Handy–Bessis bounds for the potential −0.5/r − 6r + 2r⁴ (three dimensions, ℓ = 3)

A particle in three dimensions has H = p² + V(r), with V = −0.5/r − 6r + 2r⁴ and ħ = 2m = 1. Its angular momentum is ℓ = 3. Bound the lowest level of this sector, E₀.

Bounds, including derived ones, are rounded outwards (lower ones down, upper ones up). Widths and widening factors come from the printed numbers.

The reduced radial function u obeys −u″ + Uu = Eu, with U = 12r⁻² − 0.5r⁻¹ − 6r + 2r⁴, and vanishes at the origin like r⁴. The lowest state has no node, so μₜ = ∫rᵗ Gu dr, with G = r⁴, are the moments of a positive measure. For a test function Gh, (H − E)Gh = GR with
  R = −h″ − 8r⁻¹h′ + (2r⁴ − 6r − 0.5r⁻¹ − E)h.
At E = E₀, ∫GRu dr = 0. Taking h = rᵗ gives
  2μₜ₊₄ − 6μₜ₊₁ − Eμₜ − 0.5μₜ₋₁ − t(t + 7)μₜ₋₂ = 0
With μ₀ = 1, in terms of E, μ₁, μ₋₁, μ₂ and μ₃,
  μ₄ = 0.5E + 3μ₁ + 0.25μ₋₁
  μ₅ = 0.25 + 0.5Eμ₁ + 4μ₋₁ + 3μ₂
  μ₆ = 9 + 0.25μ₁ + 0.5Eμ₂ + 3μ₃
  μ₇ = 1.5E + 24μ₁ + 0.75μ₋₁ + 0.25μ₂ + 0.5Eμ₃

Their Hankel matrix must be positive, also when weighted by r⁻¹. For instance,
  μ₂μ₄ − μ₃² = 0.5Eμ₂ + 3μ₁μ₂ + 0.25μ₂μ₋₁ − μ₃² ≥ 0
  μ₃μ₅ − μ₄² = (−4E² − 48Eμ₁ + 4μ₃ − 4Eμ₋₁ − 144μ₁² + 8Eμ₁μ₃ − 24μ₁μ₋₁ + 48μ₂μ₃ + 64μ₃μ₋₁ − μ₋₁²)/16 ≥ 0
Where that fails, some h has R > 0, which the integral above forbids at E₀. At E = 7,
  h = r² − 4r + 4.17
  h′ = 2r − 4
  h″ = 2
  R = 2r⁶ − 8r⁵ + 8.34r⁴ − 6r³ + 17r² + 2.48r − 45.19 + 29.915r⁻¹
R is positive for r > 0, with minimum 0.13 at r ≈ 1.96. As h > 0 too, the local energy E + R/h exceeds E, and E₀ > 7 (Barta).
At E = 11.1,
  h = r⁶ − 13r⁵ + 67.9r⁴ − 179.4r³ + 244.5r² − 149.15r + 21
  h′ = 6r⁵ − 65r⁴ + 271.6r³ − 538.2r² + 489r − 149.15
  h″ = 30r⁴ − 260r³ + 814.8r² − 1076.4r + 489
  R = 2r¹⁰ − 26r⁹ + 135.8r⁸ − 364.8r⁷ + 555.9r⁶ − 561.9r⁵ + 293.21r⁴ + 1270.39r³ − 4716.95r² + 6789.315r − 4559.525 + 1182.7r⁻¹
R is positive for r > 0, with minimum 0.014 at r ≈ 1.59. Here h changes sign at r ≈ 0.195 and 2.19. Kept only where h < 0, so that hR < 0, the test function is a trial state of energy below E, so E₀ < 11.1.
The table has the best bounds found as more moments are used, each with an exactly checked h. Diagonalization guides the search for E. The interval's width is relative to the first excitation energy in this sector, E₁ − E₀ ≈ 12.9.

moments up to | matrix size | E₀ | width | seconds
r⁴ | 3 | none | — | 0.02
r⁶ | 4 | ≥ 7.3 | — | 0.04
r⁸ | 5 | [9.4, 17.0] | 0.59 | 0.05
r¹⁰ | 6 | [10.1, 11.00] | 0.070 | 0.04
r¹² | 7 | [10.677, 10.90] | 0.017 | 0.05
r¹⁴ | 8 | [10.680, 10.728] | 0.0037 | 0.05
r¹⁶ | 9 | [10.7178, 10.728] | 7.9×10⁻⁴ | 0.06
r²⁰ | 11 | [10.71956, 10.71997] | 3.2×10⁻⁵ | 0.1
r²⁴ | 13 | [10.719669, 10.719685] | 1.2×10⁻⁶ | 0.2
r²⁸ | 15 | [10.7196754, 10.7196760] | 4.7×10⁻⁸ | 0.3

With moments up to r¹⁰: leaving out the matrix weighted by r⁻¹ widens the interval to [5.8, 63.9], by a factor of 65. Any positive factor may multiply both the measure and the test function, which changes the recursion. With moments up to r¹⁰, and factors scaled to the diagonalized state's size:

factor | E₀ | width
exp(−1.4r) | [10.57, 11.4] | 0.064
exp(−4r) | [10.43, 11.17] | 0.057
exp(−10r) | [9.0, 17.7] | 0.67
exp(−0.5r²) | [10.674, 10.92] | 0.019
exp(−1.3r²) | [10.708, 10.769] | 0.0047
exp(−3r²) | [−15.4, 12.5] | 2.2

With the factor exp(−1.3r²),
  R = −h″ + (5.2r − 8r⁻¹)h′ + (2r⁴ − 6.76r² − 6r + 23.4 − 0.5r⁻¹ − E)h
  2μₜ₊₄ − 6.76μₜ₊₂ − 6μₜ₊₁ + [2.6(2t + 9) − E]μₜ − 0.5μₜ₋₁ − t(t + 7)μₜ₋₂ = 0
At E = 10.4,
  h = r⁴ − 7r³ + 15r² − 10.6r + 6
  h′ = 4r³ − 21r² + 30r − 10.6
  h″ = 12r² − 42r + 30
  R = 2r⁸ − 14r⁷ + 23.24r⁶ + 20.12r⁵ − 13.6r⁴ − 219.044r³ + 333.54r² − 26.42r − 186.7 + 81.8r⁻¹
R is positive for r > 0, with minimum 0.098 at r ≈ 1.49. Also h > 0, so E₀ > 10.4.
At E = 10.95,
  h = r⁴ − 4.3r² − 0.7r − 5
  h′ = 4r³ − 8.6r − 0.7
  h″ = 12r² − 8.6
  R = 2r⁸ − 15.36r⁶ − 7.4r⁵ + 52.318r⁴ + 30.032r³ − 104.255r² + 19.795r + 15.5 + 8.1r⁻¹
R is positive for r > 0, with minimum 0.22 at r ≈ 1.10. Here h changes sign at r ≈ 2.35, so E₀ < 10.95.

moments up to | E₀ with this factor | width | seconds
r⁴ | none | — | 0.02
r⁶ | [9.3, 11.9] | 0.20 | 0.04
r⁸ | [10.47, 10.89] | 0.033 | 0.05
r¹⁰ | [10.708, 10.769] | 0.0047 | 0.04
r¹² | [10.712, 10.7206] | 6.7×10⁻⁴ | 0.05
r¹⁴ | [10.71945, 10.7206] | 8.9×10⁻⁵ | 0.08
r¹⁶ | [10.71960, 10.71974] | 1.1×10⁻⁵ | 0.08
r²⁰ | [10.7196751, 10.7196778] | 2.1×10⁻⁷ | 0.2

Together, these bounds put E₀ in [10.7196754, 10.7196760]. E₀ is concave in the coefficient of r⁴ in V, with slope ⟨r⁴⟩. The same method gives E₀ ≥ 10.333428 at 1.9 and E₀ ≥ 11.091407 at 2.1. The chords to E₀ ≤ 10.7196760 at 2 put ⟨r⁴⟩ in [3.71, 3.87], and diagonalization gives 3.79.

Perturbation theory about the Coulomb potential −32/r, whose lowest state is r⁴ exp(−4r), multiplies that state by 1 + h₁ + h₂ + …, with
  h₁ = (10080r + 135r² − 440r³ − 240r⁴ − 128r⁵)/2560
  h₂ = (3496460175r² − 1150200r³ − 329321700r⁴ − 160056000r⁵ − 68042880r⁶ + 14653440r⁷ + 8432640r⁸ + 2621440r⁹ + 589824r¹⁰)/471859200
Its partial sums, of the terms as rounded, compare with the best bounds on E₀ as follows.

order | energy term | sum | (sum − nearer bound)/(E₁ − E₀)
0 and 1 | 3725/256 ≈ 14.55 | 14.55 | 0.30
2 | ≈ −9.35 | 5.20 | −0.43
3 | ≈ 37.06 | 42.26 | 2.4
4 | ≈ −769.24 | −726.98 | −57

Let E* be the lowest level for ℓ = 4. With test functions r⁵ exp(−1.3r²) h,
  R = −h″ + (5.2r − 10r⁻¹)h′ + (2r⁴ − 6.76r² − 6r + 28.6 − 0.5r⁻¹ − E)h
  2μₜ₊₄ − 6.76μₜ₊₂ − 6μₜ₊₁ + [2.6(2t + 11) − E]μₜ − 0.5μₜ₋₁ − t(t + 9)μₜ₋₂ = 0
  μ₄ = −14.3 + 0.5E + 3μ₁ + 0.25μ₋₁ + 3.38μ₂
  μ₅ = 0.25 − 16.9μ₁ + 0.5Eμ₁ + 5μ₋₁ + 3μ₂ + 3.38μ₃
  μ₆ = (−186670 + 8450E + 51950μ₁ + 4225μ₋₁ − 40378μ₂ + 2500Eμ₂ + 15000μ₃)/5000
At E = 15.5,
  h = r⁴ − 6.6r³ + 14r² − 11.25r + 5.6
  h′ = 4r³ − 19.8r² + 28r − 11.25
  h″ = 12r² − 39.6r + 28
  R = 2r⁸ − 13.2r⁷ + 21.24r⁶ + 16.116r⁵ − 9.94r⁴ − 197.87r³ + 309.944r² − 8.875r − 229.015 + 109.7r⁻¹
R is positive for r > 0, with minimum 0.059 at r ≈ 1.55. Also h > 0, so E* > 15.5.
At E = 16.6,
  h = r² − 2.9r + 1
  h′ = 2r − 2.9
  h″ = 2
  R = 2r⁶ − 5.8r⁵ − 4.76r⁴ + 13.604r³ + 33.04r² − 56.38r − 8.55 + 28.5r⁻¹
R is positive for r > 0, with minimum 0.17 at r ≈ 2.01. Here h changes sign at r ≈ 0.400 and 2.50, so E* < 16.6.
Moments up to r²⁰ put E* in [15.6993905, 15.6993928], and E* − E₀ in [4.9797145, 4.9797174].